Delsarte–Yudin and Cohn–Woo three-point bounds for 52 particles on the sphere S⁵ with the Riesz repulsion 1/r⁶

N = 52 classical particles lie on the unit sphere in ℝ⁶, and r is the chord between two. The energy E sums 1/r⁶ over all 1326 pairs, and E₀ is its minimum.

Bounds are rounded outwards (lower ones down, upper ones up). The percentages that pairs and triples leave or close come from the printed bounds, and shares of the slack are rounded so that they add up.

With t = x·y = 1 − r²/2, a pair has f(t) = 1/(2 − 2t)³. The zonal polynomials of S⁵ are P₁ = t, P₂ = (6t² − 1)/5, P₃ = (8t³ − 3t)/5, P₄ = (80t⁴ − 48t² + 3)/35, P₅ = (24t⁵ − 20t³ + 3t)/7, P₆ = (112t⁶ − 120t⁴ + 30t² − 1)/21, … By the addition theorem, each structure factor S_k = 1 + (1/26) Σ_pairs P_k(t) is a sum of squares. For h = Σ c_k P_k,
E = 1352 c₀ − 26 h(1) + Σ_pairs (f − h) + 26 Σ_(k≥1) c_k S_k,
so E₀ ≥ 1352 c₀ − 26 h(1) if h ≤ f and c₁, c₂, … ≥ 0.

Where should h touch f? The uniform moments are ⟨t^j⟩ = 0, 1/6, 0, 1/16, 0, 1/32, … If S₁ to S_m vanished, a particle's 51 partners would have Σ t^j = 52⟨t^j⟩ − 1 = −1, 23/3, −1, 9/4, −1, 5/8, … up to j = m. Rule m, the Gauss or Radau quadrature for these sums, puts w partners at each root t of a polynomial. As f's derivatives are nonnegative, its Hermite interpolant there is an h ≤ f. Each has c_k ≥ 0, and proves E₀ ≥ 26 Σ w f. The last column is the rule's own 1 + Σ w P_(m+1)(t), which no real configuration can make negative. All entries are calculated from the unrounded t and w.
m | polynomial | t (w) | f(t) | lower bound | S_(m+1)
1 | 51t + 1 | −0.020 (51) | 0.1179 | 156 | −9.2
2 | (t + 1)(15t − 2) | −1 (6.88), 2/15 (44.12) | 0.01563, 0.1920 | 223 | −9.2
3 | 27t² + 3t − 4 | −4/9 (23.14), 1/3 (27.86) | 0.04148, 0.4219 | 330.5 | −2.3
4 | (t + 1)(16t² − t − 2) | −1 (1.44), −0.324 (26.33), 0.386 (23.22) | 0.01563, 0.05390, 0.5405 | 363.8 | −1.2
5 | 40t³ + 24t² − 9t − 3 | −0.766 (4.61), −0.241 (25.23), 0.407 (21.16) | 0.02270, 0.06544, 0.5985 | 374.9 | 2.2
At m = 6, the rule has a root outside (−1, 1). Rule 5 has S₇ = 2.8, S₈ = −0.25, S₉ = 0.076, S₁₀ = 1.5, S₁₁ = 1.2. Imposing S_k ≥ 0 up to k = 20 gives 375.2.

For an explicit h of degree 5, round the nodes to −0.8, −0.8, −0.2, −0.2, 0.4, 0.4 (doubled where h is tangent). Calculated unrounded and shown to 4 decimals, f's divided differences are
order 0: 0.0214, 0.0214, 0.0723, 0.0723, 0.5787, 0.5787
order 1: 0.0357, 0.0848, 0.1808, 0.8439, 2.8935
order 2: 0.0819, 0.16, 1.1052, 3.416
order 3: 0.1302, 0.7876, 3.8513
order 4: 0.5478, 2.5531
order 5: 1.671
h = 0.0214 + 0.0357(t + 0.8) + 0.0819(t + 0.8)² + 0.1302(t + 0.8)²(t + 0.2) + 0.5478(t + 0.8)²(t + 0.2)² + 1.671(t + 0.8)²(t + 0.2)²(t − 0.4)
= 0.116 + 0.2959t + 0.6918t² + 2.0948t³ + 3.2215t⁴ + 1.671t⁵
= 0.4326 + 1.3948 P₁ + 2.1873 P₂ + 2.1796 P₃ + 1.4094 P₄ + 0.4874 P₅.
Here f − h = (t + 0.8)²(t + 0.2)²(t − 0.4)² f⁽⁶⁾(ξ)/720 ≥ 0, h(1) = 8.0911 and E₀ ≥ 374.

Could real particles follow rule 5? Call its shells A, B, C. The polynomials ℓ_a = Σ ℓ_ak P_k that are 1 on shell a and 0 on the others are 0.1116 − 0.2694 P₁ + 1.3533 P₂, 0.4259 − 1.0565 P₁ − 2.4509 P₂, 0.4624 + 1.3259 P₁ + 1.0976 P₂. Sums of their products would be uniform averages, so a pair in shell c, at t, would carry 52 Σ ℓ_ak ℓ_bk P_k(t)/n_k − ℓ_a(1)δ_bc − ℓ_b(1)δ_ac triangles with the other sides a and b, where n_k = 1, 6, 20 counts harmonics. The table uses the unrounded t and ℓ, and takes each triangle on one of its sides.
ab on c | Gram determinant | count
AA on A | −1.658 | 0.175
AB on A | −0.514 | −0.681
AC on A | 0.138 | 4.116
BB on A | 0.209 | 9.896
BC on A | 0.34 | 16.016
CC on A | −0.171 | 1.027
BB on B | 0.798 | 11.231
BC on B | 0.766 | 11.192
CC on B | 0.532 | 7.042
CC on C | 0.638 | 11.539
The count is negative for AB on A. The count is positive, although a negative determinant forbids the triangle, for AA on A and CC on A.

For three distinct particles x, y, z let u = x·y, v = x·z, p = y·z − uv and q = (1 − u²)(1 − v²). The zonal polynomials of the azimuths about x become Q₀ = 1, Q₁ = p, Q₂ = (5p² − q)/4, Q₃ = (7p³ − 3pq)/4, Q₄ = (21p⁴ − 14p²q + q²)/8, Q₅ = (33p⁵ − 30p³q + 5pq²)/8, … Averaged over triples, M_k[i, j] = 50⟨u^i v^j Q_k⟩ + ⟨u^(i+j) (1 − u²)^k⟩ is positive semidefinite, by the same addition theorem, and the Gram determinant requires q ≥ p². A semidefinite program adds this up to total degree D, and interval arithmetic verifies its bound.
D | moments | nearest shells t (w) with w > 0.06, uncertified | lower bound | seconds
10 | 66 | …, −0.86 (1.7), −0.52 (7.5), −0.19 (21), 0.41 (20.4), 0.53 (0.2) | 377.3 | 0.5
12 | 101 | …, −0.55 (6.6), −0.21 (20.6), 0.01 (1.8), 0.41 (19.9), 0.53 (0.4) | 378.99 | 0.6
14 | 146 | …, −0.61 (3.8), −0.41 (7.6), −0.16 (17.5), 0.22 (1.4), 0.42 (19.3) | 379.85 | 8.2
16 | 203 | …, −0.48 (7.3), −0.24 (10.5), −0.09 (10.5), 0.34 (2.1), 0.42 (17.9) | 380.82 | 16

The best of 1000 numerical descents has, numerically, 11 kinds of site, with t from −0.999 to 0.510. Its verified energy gives 380.82 ≤ E₀ ≤ 387.94. Pairs alone leave 3.3% of the upper bound. Triples close 16.5% of that at D = 10, 29.7% at D = 12, 36.5% at D = 14 and 44.1% at D = 16, leaving 1.8%.

At D = 12 the gain over pairs (uncertified) falls to 74% without M₀, 30% without M₁, 55% without M₂ and 78% without M₃. It stays above 95% without any one of q ≥ p², M₄ and M₅. These tests don't cover the other constraints. At D = 16, S₁ to S₉ are 0, 0.0018, 0, 0.0031, 0.16, 2.3, 1.8, 0.73, 0.17 in the relaxed optimum (where 0 means under 10⁻⁴) and 0.0010, 0.0035, 0.019, 0.037, 0.18, 2.3, 1.6, 0.85, 0.15 in the trial. On the trial, the certificate's slack comes from penalized triangles (32%), M₂ (17%), M₃ (17%), M₄ (15%), M₁ (7%), M₅ (6%), M₀ (6%) and smaller terms (under 1%). No pair's slack can exceed the gap, so interval bounds on it show that a ground state has every r ≥ 0.55.